Bounding H² instead of H: the Ising model in a tilted field on a single bond

Each site has a spin ½ with Pauli matrices X, Y, Z, and a string is a product of these. Enclose the lowest eigenvalue E₀ of
  (a) H = −Z₁Z₂ − 5X₁ − 2X₂ − 2Z₁ − 2Z₂
  (b) H = −3Z₁Z₂ − 2X₁ − 2X₂ − Z₁ − Z₂

Bounds, including intermediate ones, are rounded outwards (lower ones down, upper ones up). Percentages come from the rounded numbers as printed.

(a) A sum Σ aP of mutually anticommuting strings squares to Σ a², so it is at least −√(Σ a²). Splitting the terms into such groups,
  −5X₁ − 2Z₁ ≥ −√(25 + 4) = −√29
  −2X₂ − 2Z₂ ≥ −√(4 + 4) = −2√2
  −Z₁Z₂ ≥ −1
and E₀ ≥ −1 − 2√2 − √29 ≥ −9.2136.

In H², only commuting pairs leave cross terms:
  2(−Z₁Z₂)(−2Z₁) = 4Z₂
  2(−Z₁Z₂)(−2Z₂) = 4Z₁
  2(−5X₁)(−2X₂) = 20X₁X₂
  2(−5X₁)(−2Z₂) = 20X₁Z₂
  2(−2X₂)(−2Z₁) = 8Z₁X₂
  2(−2Z₁)(−2Z₂) = 8Z₁Z₂
So H² = 38 + 4Z₂ + 4Z₁ + 20X₁X₂ + 20X₁Z₂ + 8Z₁X₂ + 8Z₁Z₂.

Grouping again,
  4Z₁ + 20X₁X₂ + 20X₁Z₂ ≤ √(16 + 400 + 400) = 4√51
  8Z₁X₂ + 8Z₁Z₂ ≤ √(64 + 64) = 8√2
  4Z₂ ≤ 4
Thus H² ≤ 42 + 8√2 + 4√51 and E₀ ≥ −9.0488.

Squaring once more helps. B = H² − 38 has B² = 960 + 32Z₁Z₂ + 160X₁ + 64Z₁ + 64X₂ + 64Z₂, where
  160X₁ + 64Z₁ ≤ √(25600 + 4096) = 32√29
  64X₂ + 64Z₂ ≤ √(4096 + 4096) = 64√2
  32Z₁Z₂ ≤ 32
so B ≤ 35.4237 and E₀ ≥ −8.5688.

For an upper bound, take these blocks side by side (unnormalized, with Z = 1 on ↑):
  5|↑⟩ + 3|↓⟩ on site 1, with ⟨X₁⟩ = 15/17, ⟨Z₁⟩ = 8/17
  3|↑⟩ + |↓⟩ on site 2, with ⟨X₂⟩ = 3/5, ⟨Z₂⟩ = 4/5
A term's mean is the product of its parts' means in the blocks. This gives ⟨H⟩ = −(8/17)·(4/5) − 5·(15/17) − 2·(3/5) − 2·(8/17) − 2·(4/5) = −145/17 ≤ −8.5294.

Hence −8.5688 ≤ E₀ ≤ −8.5294, a gap of 0.46% of the trial energy's depth below the spectrum's mean (at 0). Numerically (uncertified) E₀ ≈ −8.5512, so the upper bound has 55% of the slack.

(b) Grouping the terms,
  −2X₁ − Z₁ ≥ −√(4 + 1) = −√5
  −2X₂ − 3Z₁Z₂ ≥ −√(4 + 9) = −√13
  −Z₂ ≥ −1
and E₀ ≥ −1 − √5 − √13 ≥ −6.8417.

The cross terms are
  2(−3Z₁Z₂)(−Z₁) = 6Z₂
  2(−3Z₁Z₂)(−Z₂) = 6Z₁
  2(−2X₁)(−2X₂) = 8X₁X₂
  2(−2X₁)(−Z₂) = 4X₁Z₂
  2(−2X₂)(−Z₁) = 4Z₁X₂
  2(−Z₁)(−Z₂) = 2Z₁Z₂
So H² = 19 + 6Z₂ + 6Z₁ + 8X₁X₂ + 4X₁Z₂ + 4Z₁X₂ + 2Z₁Z₂.

Grouping again,
  6Z₁ + 8X₁X₂ + 4X₁Z₂ ≤ √(36 + 64 + 16) = 2√29
  4Z₁X₂ + 6Z₂ ≤ √(16 + 36) = 2√13
  2Z₁Z₂ ≤ 2
Thus H² ≤ 21 + 2√13 + 2√29 and E₀ ≥ −6.2436.

Squaring once more helps. B = H² − 19 has B² = 172 + 72Z₁Z₂ + 48X₁ + 24Z₁ + 48X₂ + 24Z₂, where
  48X₁ + 24Z₁ ≤ √(2304 + 576) = 24√5
  48X₂ + 72Z₁Z₂ ≤ √(2304 + 5184) = 24√13
  24Z₂ ≤ 24
so B ≤ 18.3358 and E₀ ≥ −6.1104.

For an upper bound, take the state:
  4|↑↑⟩ + |↑↓⟩ + |↓↑⟩ + |↓↓⟩ on sites 1 and 2, with ⟨X₁⟩ = ⟨X₂⟩ = 10/19, ⟨Z₁⟩ = ⟨Z₂⟩ = ⟨Z₁Z₂⟩ = 15/19
This gives ⟨H⟩ = −3·(15/19) − 2·(10/19) − 2·(10/19) − 15/19 − 15/19 = −115/19 ≤ −6.0526.

Hence −6.1104 ≤ E₀ ≤ −6.0526, a gap of 0.95% of the trial energy's depth below the spectrum's mean (at 0). Numerically E₀ ≈ −6.0681, so the lower bound has 73% of the slack.